Consistent marginals for the spin-(1, ½) Ising chain with single-ion anisotropy and a field along z

Each cell n ∈ ℤ has spins aₙ and bₙ of lengths 1 and ½ (ħ = 1), and

H = Σₙ [aˣₙbˣₙ + bˣₙaˣₙ₊₁ − 0.5 [(aᶻₙ)² + aᶻₙ + bᶻₙ]].

Bound the ground-state energy per cell, e, by requiring a cluster's density matrix to look translation invariant.

Gaps and percentages come from the printed, rounded numbers, unless stated otherwise.

On the consecutive sites a₁, b₁, a₂, b₂ (written a₁…b₂), sharing each term equally among its copies gives

K = (1/2) (aˣ₁bˣ₁ + aˣ₂bˣ₂) + bˣ₁aˣ₂ − (1/4) [(aᶻ₁)² + (aᶻ₂)² + aᶻ₁ + aᶻ₂ + bᶻ₁ + bᶻ₂],

whose translates add up to H. The sectors of K begin at −1.5730 for even parity of the number of steps down from all spins up and −1.531 for odd. So e ≥ −1.5730 (bounds are verified and rounded outwards). Averaged over translations, the true state has the same reduced density matrix (marginal) on a₁b₁ and a₂b₂, and minimizing ⟨K⟩ under that condition raises the bound to −1.5172. To see what matters, each row below requires one more operator to have the same mean on all its copies in the cluster. Each was picked for its gain and simplicity, from up to 13 tried at that step. Any last rows that gained almost nothing are left out.

operator | copies' means in the previous optimal density matrix | e ≥ | part of the full gain so far | lost if only this row is dropped (from unrounded values)
aᶻₙ | 0.90, 0.52 | −1.5375 | 64% | 16%
bᶻₙ | 0.22, 0.35 | −1.5240 | 88% | 26%
(aᶻₙ)² | 0.846, 0.766 | −1.5175 | 99.5% | 12%

The multipliers of these conditions add terms that cancel between translates. Rounded, they give the certificate

K′ = 0.5 aˣ₁bˣ₁ + 0.5 aˣ₂bˣ₂ + bˣ₁aˣ₂ − 0.1 (aᶻ₁)² − 0.4 (aᶻ₂)² − 0.1 aᶻ₁ − 0.4 aᶻ₂ − 0.4 bᶻ₁ − 0.1 bᶻ₂.

The sectors of K′ begin at −1.5189 for even parity and −1.490 for odd. So e ≥ −1.5189. The last row's −1.5175 uses the multipliers before rounding, and the full −1.5172 uses all the conditions, in separate certificates.

On b₁…b₃, equal shares give −1.51878, and equal marginals on b₁a₂b₂ and b₂a₃b₃ give −1.50903.

operator | copies' means in the previous optimal density matrix | e ≥ | part of the full gain so far | lost if only this row is dropped (from unrounded values)
bᶻₙ | 0.30, 0.20, 0.30 | −1.51230 | 66% | 0.5%
(aᶻₙ)²bᶻₙ | 0.226, 0.252 | −1.51040 | 86% | 2%
bᶻₙ(aᶻₙ₊₁)² | 0.233, 0.218 | −1.50963 | 94% | 2%
aᶻₙbᶻₙ | 0.205, 0.210 | −1.50958 | 94% | 1%
bᶻₙaᶻₙ₊₁ | 0.210, 0.204 | −1.50947 | 95% | 1%

Rounded, the multipliers of these conditions give

K″ = 0.5 aˣ₂bˣ₂ + 0.5 aˣ₃bˣ₃ + 0.5 bˣ₁aˣ₂ + 0.5 bˣ₂aˣ₃ − 0.25 (aᶻ₂)² − 0.25 (aᶻ₃)² − 0.25 aᶻ₂ − 0.25 aᶻ₃ − 0.18 bᶻ₁ − 0.14 bᶻ₂ − 0.18 bᶻ₃ − 0.08 (aᶻ₂)²bᶻ₂ + 0.08 (aᶻ₃)²bᶻ₃ + 0.08 bᶻ₁(aᶻ₂)² − 0.08 bᶻ₂(aᶻ₃)² − 0.04 aᶻ₂bᶻ₂ + 0.04 aᶻ₃bᶻ₃ + 0.04 bᶻ₁aᶻ₂ − 0.04 bᶻ₂aᶻ₃.

The sectors of K″ begin at −1.509852 for even parity and −1.503 for odd. So e ≥ −1.50986. The last row's −1.50947 uses the multipliers before rounding, and the full −1.50903 uses all the conditions, in separate certificates.

Matrix-product states of bond dimension χ give e ≤ −1.4997 (χ = 2 to 32). The best product state found has −1.49080, so the correlation energy is about 0.00890. The table's three lower bounds impose no condition, equal means for the terms of H, and equal marginals. The gap from the third to −1.4997 is given relative to the correlation energy.

best cluster tried of each length | states | no condition | terms of H | marginals | gap | time
b₁a₂b₂ | 12 | −1.534 | −1.534 | −1.534 | 385% | 0.4 s
a₁…b₂ | 36 | −1.5730 | −1.5174 | −1.5172 | 197% | 0.04 s
b₁…b₃ | 72 | −1.51878 | −1.5091 | −1.50903 | 105% | 0.07 s
a₁…b₃ | 216 | −1.541 | −1.5060 | −1.5058 | 69% | 0.4 s
b₁…b₄ | 432 | −1.514 | −1.5036 | −1.5034 | 42% | 3 s

Hence −1.5034 ≤ e ≤ −1.4997. The lower bound comes from the marginals on b₁…b₄, by a separate certificate that is not printed. On b₁…b₄, operators outside H close 5% of the gap left at −1.5036.

uncertified mean | optimum on 4 spins | on 7 | trial state
aˣₙbˣₙ | −0.327 | −0.336 | −0.346
bˣₙaˣₙ₊₁ | −0.327 | −0.336 | −0.346
(aᶻₙ)² | 0.789 | 0.774 | 0.763
aᶻₙ | 0.691 | 0.672 | 0.656
bᶻₙ | 0.246 | 0.217 | 0.195

The optimum has entropy under 0.01 bits on a₁…b₂ but 0.88 on a₁b₁, a drop that no translation-invariant state can have. On b₁…b₄ the drop is 0.95 bits.

With coefficient g on O = aᶻₙ + bᶻₙ, equal marginals within a₁…b₃ and freshly optimized trial states with χ ≤ 16 give:

g | e ≥ | e ≤ | product state | gap | ⟨O⟩ at the optimum | in the trial state
−0.25 | −1.33781 | −1.33758 | −1.33687 | 32% | 0.450 | 0.446
−0.5 | −1.5058 | −1.4997 | −1.49080 | 69% | 0.901 | 0.851
−0.75 | −1.7808 | −1.7740 | −1.7212 | 13% | 1.253 | 1.284
−1 | −2.1130 | −2.1107 | −2.0175 | 2.5% | 1.381 | 1.390
−1.5 | −2.82528 | −2.82491 | −2.75000 | 0.49% | 1.452 | 1.453